A particle on a graph of seven sites and seven bonds with two leads

A particle hops with amplitude −1 along the bonds 1–2, 2–3, 2–4, 3–5, 4–6, 5–7, 6–7, and along semi-infinite chains: one at site 3 and one at site 5. The graph's sites have energies ε, and the chains' sites 0. Is the bottom of the spectrum, E₀, a bound state below the band edge −2?
  (a) ε = (2, 2, 2, 0, 0, 2, 0)
  (b) ε = (0, 2, 0, 2, 0, 1, 0)
  (c) ε = (0, 1, 0, 0, 1, 1, 0)
  (d) ε = (0, 0, −1, −1, 0, 0, −1)

Bounds are rounded outwards (lower ones down, upper ones up). Percentages come from the rounded numbers as printed.

(a) No hopping is positive, so for any positive ψ, H minus the ratios Hψ/ψ is a sum of squares. The least ratio is therefore a lower bound, even if ψ is not normalizable. Let ψ change by a factor x with each step out along a chain, where the ratio is then −x − 1/x. With x = 1 and ψ = (1, 1, 2, 1, 5, 1, 3), Hψ on the graph is
  2 − 1 = 1, 2 − 1 − 2 − 1 = −2, 4 − 1 − 5 − 2 = −4, −1 − 1 = −2, −2 − 3 − 5 = −10, 2 − 1 − 3 = −2, −5 − 1 = −6
The least ratio is −2 there and −2 outside, so E₀ ≥ −2. So nothing binds below the band. Long waves on a chain approach −2, so E₀ = −2.

(b) With x = 2/3 and ψ = (4, 7, 21, 4, 24, 6, 14), Hψ is
  −7, 14 − 4 − 21 − 4 = −15, −7 − 24 − 14 = −45, 8 − 7 − 6 = −5, −21 − 14 − 16 = −51, 6 − 4 − 14 = −12, −24 − 6 = −30
The least ratio is −15/7 there and −13/6 outside, so E₀ ≥ −13/6 ≥ −2.1667.

For an upper bound, take x = 2/3 and ψ = (1, 2, 7, 1, 8, 2, 5). A chain at site i has the amplitudes ψᵢx, ψᵢx², …, which add ψᵢ²x²/(1 − x²) to the squared norm and −2ψᵢ²x/(1 − x²) to the energy. Over the chains Σψᵢ² = 113, so ⟨H⟩ = [−2(2 + 14 + 2 + 56 + 2 + 40 + 10) + 8 + 2 + 4 − 113·(12/5)]/[148 + 113·(4/5)] = −1273/596 ≤ −2.1359. As that is below −2, the particle binds.

Hence −2.1667 ≤ E₀ ≤ −2.1359, a gap of 23% of the trial state's binding energy (2.1359 − 2 = 0.1359). Numerically (uncertified) E₀ ≈ −2.1387, so the lower bound has 91% of the slack.

(c) With x = 4/5 and ψ = (7, 14, 24, 11, 16, 8, 12), Hψ is
  −14, 14 − 7 − 24 − 11 = −28, −14 − 16 − 96/5 = −246/5, −14 − 8 = −22, 16 − 24 − 12 − 64/5 = −164/5, 8 − 11 − 12 = −15, −16 − 8 = −24
The least ratio is −41/20 there and −41/20 outside, so E₀ ≥ −2.05.

For an upper bound, take x = 5/6 and ψ = (2, 4, 7, 3, 5, 2, 3). Over the chains Σψᵢ² = 74, so ⟨H⟩ = [−2(8 + 28 + 12 + 35 + 6 + 15 + 6) + 16 + 25 + 4 − 74·(60/11)]/[116 + 74·(25/11)] = −6365/3126 ≤ −2.0361. As that is below −2, the particle binds.

Hence −2.05 ≤ E₀ ≤ −2.0361, a gap of 39% of the trial state's binding energy (2.0361 − 2 = 0.0361). Numerically E₀ ≈ −2.0386, so the lower bound has 82% of the slack.

(d) With x = 3/7 and ψ = (6, 16, 24, 15, 17, 11, 16), Hψ is
  −16, −6 − 24 − 15 = −45, −24 − 16 − 17 − 72/7 = −471/7, −15 − 16 − 11 = −42, −24 − 16 − 51/7 = −331/7, −15 − 16 = −31, −16 − 17 − 11 = −44
The least ratio is −31/11 there and −58/21 outside, so E₀ ≥ −31/11 ≥ −2.8182.

For an upper bound, take x = 3/7 and ψ = (2, 6, 9, 6, 6, 4, 6). Over the chains Σψᵢ² = 117, so ⟨H⟩ = [−2(12 + 54 + 36 + 54 + 24 + 36 + 24) − 81 − 36 − 36 − 117·(21/20)]/[245 + 117·(9/40)] ≤ −2.7857. As that is below −2, the particle binds.

Hence −2.8182 ≤ E₀ ≤ −2.7857, a gap of 4.1% of the trial state's binding energy (2.7857 − 2 = 0.7857). Numerically E₀ ≈ −2.7886, so the lower bound has 91% of the slack.